Intermediate Hamiltonians for a hypernuclear Woods–Saxon well

In the continuum in three dimensions, H = −18∇² + V(r), in MeV and fm, with V(r) = −28/(1 + e^((r − 5)/0.625)). Bound the lowest level E with ℓ = 2 and with ℓ = 3, by splitting off a solvable Coulomb Hamiltonian H₀ and projecting the rest on N functions. Errors, in brackets, are relative to the binding energy.

Bounds are rounded outwards (lower ones down, upper ones up), and the Sturmians' κ and Z in the safe direction. Errors come from the printed numbers.

Write H = H₀ + W with W > 0. By Cauchy–Schwarz, W ≥ Σ|i⟩(B⁻¹)ᵢⱼ⟨j| for any N functions, where Bᵢⱼ = ⟨i|1/W|j⟩. Bazley takes H₀'s lowest eigenstates, so the levels are bounded below by those of an N×N matrix, but capped at the first level of H₀ that is left out. Ritz's upper bound uses ⟨i|W|j⟩ in place of B⁻¹. Integrals and eigenvalues are enclosed in interval arithmetic, and errors are measured from the middle of a validated node count's interval. The tables give that matrix's lowest eigenvalue, the cap, and the resulting bounds.

For ℓ = 2, −8.1320 < E < −8.1319. The base potential −99/r leaves W = 99/r − 28/(1 + e^(1.6r − 8)). H₀'s levels begin −121/8, −1089/128 and −5.445, and its first two reduced radial functions are r³e^(−11r/12) and (1 − 11r/48)r³e^(−11r/16). In the first, ⟨1/W⟩ ≈ 0.248914, whose inverse 4.01745 replaces ⟨W⟩ ≈ 9.04076. For N = 2, with normalized functions, B ≈ [[0.2489144, 0.02356321], [0.02356321, 0.09907534]] and B⁻¹ ≈ [[4.10998, −0.977481], [−0.977481, 10.3258]].
N | matrix's lowest | cap | lower | Ritz
1 | −11.108 | −1089/128 | −11.11 (37%) | −6.08 (25%)
2 | −11.089 | −5.445 | −11.09 (36%) | −6.14 (24%)
3 | −11.089 | −121/32 | −11.09 (36%) | −6.25 (23%)
4 | −11.083 | −1089/392 | −11.09 (36%) | −6.33 (22%)
6 | −11.070 | −121/72 | −11.07 (36%) | −6.43 (21%)

The deeper base −210/r, tuned for N = 6, has the levels −1225/18, −1225/32 and −24.5. In its lowest state, ⟨1/W⟩ ≈ 0.01184056, whose inverse 84.4555 replaces ⟨W⟩ ≈ 108.451. For N = 2, with normalized functions, B ≈ [[0.01184056, −0.005268528], [−0.005268528, 0.02725878]] and B⁻¹ ≈ [[92.4021, 17.8593], [17.8593, 40.1372]].
N | matrix's lowest | cap | lower | Ritz
1 | 16.40 | −1225/32 | −38.3 (371%) | 40.4 (597%)
2 | −8.004 | −24.5 | −24.5 (201%) | −6.81 (16%)
3 | −8.1807 | −1225/72 | −17.02 (109%) | −7.52 (7.5%)
4 | −8.2054 | −12.5 | −12.50 (54%) | −7.70 (5.3%)
6 | −8.2144 | −1225/162 | −8.215 (1.0%) | −7.86 (3.3%)
The cap sets the lower bound on E at N = 1, 2, 3 and 4.

Bound Coulomb states are not complete, but the Sturmians Sₙ, which are r³ e^(−κr) times Laguerre polynomials orthonormal in the weight 1/r, are. With a base −Z/r, they make H₀ + 18κ² diagonal, with entries 36κ(n + 3) − Z for n = 0, 1, …. Projecting W on Sₙ/r then proves E ≥ −18κ² if that diagonal plus B⁻¹ is positive, and no omitted entry is negative. Any Z ≥ 94 keeps W positive, and Z is taken about as large as the omitted entries allow. The Ritz column uses its own κ, at which −18κ² is its result. For N = 1, κ = 0.737 and Z = 106 give the entries −26.404 and 0.128, and B⁻¹ ≈ 26.4656 lifts the first to 0.062. For N = 2, κ = 0.699 and Z = 125 give the entries −49.508, −24.344 and 0.82. Then B ≈ [[0.01978015, 0.003407427], [0.003407427, 0.01206636]], and the sum [[3.63282, −15.0065], [−15.0065, 62.7687]] has determinant 2.8.
N | κ | Z | lower | Sturmian Ritz | time
1 | 0.737 | 106 | −9.78 (20%) | none found | 90 ms
2 | 0.699 | 125 | −8.80 (8.2%) | −7.07 (13%) | 0.5 s
3 | 0.683 | 147 | −8.40 (3.3%) | −7.07 (13%) | 0.6 s
4 | 0.6772 | 170 | −8.26 (1.6%) | −7.62 (6.3%) | 0.8 s
6 | 0.6738 | 218 | −8.173 (0.50%) | −7.98 (1.9%) | 1.2 s
From below, six Sturmians beat the best result with six bound states.

For ℓ = 3, −0.9428 < E < −0.9427. With the base −99/r, H₀'s levels begin −1089/128, −5.445 and −121/32, and its first two reduced radial functions are r⁴e^(−11r/16) and (1 − 11r/80)r⁴e^(−11r/20). In the first, ⟨1/W⟩ ≈ 0.1657763, whose inverse 6.03223 replaces ⟨W⟩ ≈ 9.27737. For N = 2, with normalized functions, B ≈ [[0.1657763, 0.04726547], [0.04726547, 0.1620039]] and B⁻¹ ≈ [[6.57954, −1.91961], [−1.91961, 6.73275]].
N | matrix's lowest | cap | lower | Ritz
1 | −2.476 | −5.445 | −5.45 (478%) | 0.77 (182%)
2 | −2.824 | −121/32 | −3.79 (302%) | 0.36 (138%)
3 | −2.872 | −1089/392 | −2.88 (205%) | 0.08 (108%)
4 | −2.869 | −1089/512 | −2.87 (204%) | −0.042 (96%)
6 | −2.847 | −1.36125 | −2.85 (202%) | −0.155 (84%)
The cap sets the lower bound on E at N = 1 and 2.

The deeper base −120/r, tuned for N = 6, has the levels −12.5, −8 and −50/9. In its lowest state, ⟨1/W⟩ ≈ 0.0914479, whose inverse 10.9352 replaces ⟨W⟩ ≈ 12.3860. For N = 2, with normalized functions, B ≈ [[0.09144791, 0.009852105], [0.009852105, 0.09270050]] and B⁻¹ ≈ [[11.06184, −1.175640], [−1.175640, 10.91237]].
N | matrix's lowest | cap | lower | Ritz
1 | −1.5648 | −8 | −8.00 (749%) | −0.114 (88%)
2 | −1.7355 | −50/9 | −5.56 (490%) | −0.257 (73%)
3 | −1.7702 | −200/49 | −4.09 (334%) | −0.321 (66%)
4 | −1.7780 | −25/8 | −3.13 (232%) | −0.333 (65%)
6 | −1.7808 | −2 | −2.00 (112%) | −0.338 (64%)
The cap sets the lower bound on E at N = 1, 2, 3, 4 and 6.

With Sturmians, the entries are 36κ(n + 4) − Z. For N = 1, κ = 0.55 and Z = 99 give the entries −19.8 and 0, and B⁻¹ ≈ 35.8151 lifts the first to 16. For N = 2, κ = 0.459 and Z = 99 give the entries −32.904, −16.38 and 0.144. Then B ≈ [[0.01919377, 0.01301195], [0.01301195, 0.02930078]], and the sum [[41.6372, −33.1024], [−33.1024, 32.4490]] has determinant 260.
N | κ | Z | lower | Sturmian Ritz | time
1 | 0.55 | 99 | −5.45 (478%) | none found | 0.1 s
2 | 0.459 | 99 | −3.80 (303%) | none found | 0.3 s
3 | 0.4 | 100.5 | −2.88 (205%) | none found | 0.5 s
4 | 0.365 | 104.6 | −2.40 (155%) | none found | 0.7 s
6 | 0.319 | 114 | −1.832 (94%) | none found | 1.0 s
From below, six Sturmians beat the best result with six bound states.